Bounds on the charge gap of a C₁₂H₁₂ non-Kekulé diradical with one pentagon in the Hubbard model

The molecule is C₁₂H₁₂, with the SMILES [CH2]C([CH2])=CC(C=C)=C1C=CC=C1. Its 12 carbons, numbered in that order, have one π orbital each, and the 12 bonds are 1–2–3, 4–5–6–7, 8–9–10–11–12, 2–4, 5–8 and 8–12. The Hamiltonian is H = −t Σ hᵢⱼ + U Σ nᵢ↑nᵢ↓, where hᵢⱼ = Σσ (c†ᵢσ cⱼσ + h.c.) hops along a bond. Here t = 1 and U = 3, so energies are in units of t.

E(N) is the lowest energy of this finite lattice model with N π electrons and any spin. We bound Δ = E(13) + E(11) − 2E(12), the model's ionization energy less its electron affinity.

Bounds are rounded outwards (lower ones down, upper ones up). Differences and percentages come from the printed numbers.

The Hückel levels are −2.272, −1.843, −1.455, −0.796, −0.618, −0.328, 0, 0.528, 1.282, 1.618, 1.698 and 2.187, so 12 free electrons close a shell below a gap of 0.328. Atom by atom, the frontier orbitals are (0.29, 0.09, 0.29, −0.54, −0.27, 0.10, 0.30, 0.35, 0.19, −0.29, −0.29, 0.19) at −0.328 and (0.71, 0, −0.71, 0, 0, 0, 0, 0, 0, 0, 0, 0) at 0.

energy | N = 11 | N = 12 | N = 13 | second difference
free electrons | −14.296 | −14.624 | −14.624 | 0.328
least interaction energy | 0 | 0 | 3 | 3
best determinant found (upper bounds) | −7.527 | −6.638 | −5.015 | 0.734
Lanczos vector (upper bounds) | −8.652 | −7.790 | −6.242 | 0.686

The Lanczos vectors have spins 3/2, 1 and 1/2. To prove Δ > 0, lower bounds on E(11) and E(13) must add up to more than 2×(−7.790) = −15.580. For each N we minimize ⟨H⟩ over moments for which ⟨A†B⟩ is a positive semidefinite matrix and ⟨A†(Σnᵢ − N)⟩ = 0, averaging over the four permutations of the atoms that preserve H, and verify the dual solution in interval arithmetic. For N = 11 and 13 every multiplet has a member with total Sᶻ = ½, so that is fixed too. Rung 0 draws A and B from 1, cᵢσ, nᵢ, nᵢ↑nᵢ↓, cᵢ↑cᵢ↓ and the spins Sᵢ, and each later rung adds a family, all together with adjoints, spin-rotated images and i ↔ j.

rung | added | most moments | seconds | E(11) ≥ | E(12) ≥ | E(13) ≥ | Δ ≥ | Δ ≤
0 | – | 538 | 1.0 | −14.127 | −14.128 | −11.624 | −10.171 | 13.362
1 | nᵢ↓cᵢ↑ on the 12 atoms | 772 | 1.8 | −9.951 | −8.976 | −7.112 | −1.483 | 3.058
2 | Sᶻᵢcⱼ↑ + S⁻ᵢcⱼ↓ on the 12 bonds | 1597 | 10 | −9.287 | −8.313 | −6.615 | −0.322 | 1.732
3 | Sᶻᵢcₖ↑ + S⁻ᵢcₖ↓ on the 15 pairs i, k two bonds apart | 3298 | 50 | −9.101 | −8.067 | −6.417 | 0.062 | 1.240
4 | c†ᵢσ cⱼσ′ and cᵢσ cⱼσ′ on the 12 bonds | 4323 | 96 | −9.096 | −8.064 | −6.412 | 0.072 | 1.234

Rung 3 is the first to prove Δ > 0. By the last, 12 electrons are favoured over both 11 and 13 for every chemical potential between −7.790 + 9.096 = 1.306 and −6.412 + 7.790 = 1.378. The last brackets on the three energies are 0.444, 0.274 and 0.170 wide, which makes that on Δ 1.162 wide, or 169% of the trial states' |Δ|.

Rung 2 gives these bounds when it is told less about the sector.

rung 2 with | E(11) ≥ | E(12) ≥ | E(13) ≥ | Δ ≥ | Δ ≤
no condition on Sᶻ | −9.306 | −8.313 | −6.658 | −0.384 | 1.732
only ⟨Σnᵢ⟩ = N | −9.306 | −8.313 | −6.658 | −0.384 | 1.732

These are some of the last rung's uncertified moments, with the symmetry-averaged trial states' in brackets.

moment | N = 11 | N = 12 | N = 13
⟨n₁⟩ | 0.926 (0.970) | 0.995 (0.995) | 1.025 (1.012)
⟨n₂⟩ | 0.915 (0.958) | 0.994 (0.993) | 1.031 (1.013)
⟨n₄⟩ | 0.887 (0.892) | 0.988 (0.979) | 1.064 (1.058)
⟨n₅⟩ | 0.885 (0.873) | 0.980 (0.964) | 1.045 (1.034)
⟨n₆⟩ | 0.954 (0.962) | 0.994 (0.992) | 1.018 (1.009)
⟨n₇⟩ | 0.943 (0.946) | 0.992 (0.989) | 1.021 (1.011)
⟨n₈⟩ | 0.907 (0.912) | 1.002 (0.981) | 1.155 (1.179)
Σ⟨nᵢ↑nᵢ↓⟩ | 1.026 (1.157) | 1.418 (1.494) | 2.152 (2.240)

For other values of U rung 2 gives:

U | E(11) | E(12) | E(13) | Δ ≥ | trial Δ | Δ ≤
1 | [−11.986, −11.869] | [−11.861, −11.699] | [−11.497, −11.427] | −0.085 | 0.102 | 0.426
2 | [−10.430, −9.976] | [−9.854, −9.504] | [−8.860, −8.648] | −0.282 | 0.384 | 1.084
4 | [−8.412, −7.633] | [−7.114, −6.488] | [−4.664, −4.147] | −0.100 | 1.196 | 2.448
8 | [−6.383, −5.375] | [−4.309, −3.706] | [1.520, 2.312] | 2.549 | 4.349 | 5.555
16 | [−4.891, −3.888] | [−2.294, −1.930] | [11.089, 11.951] | 10.058 | 11.923 | 12.651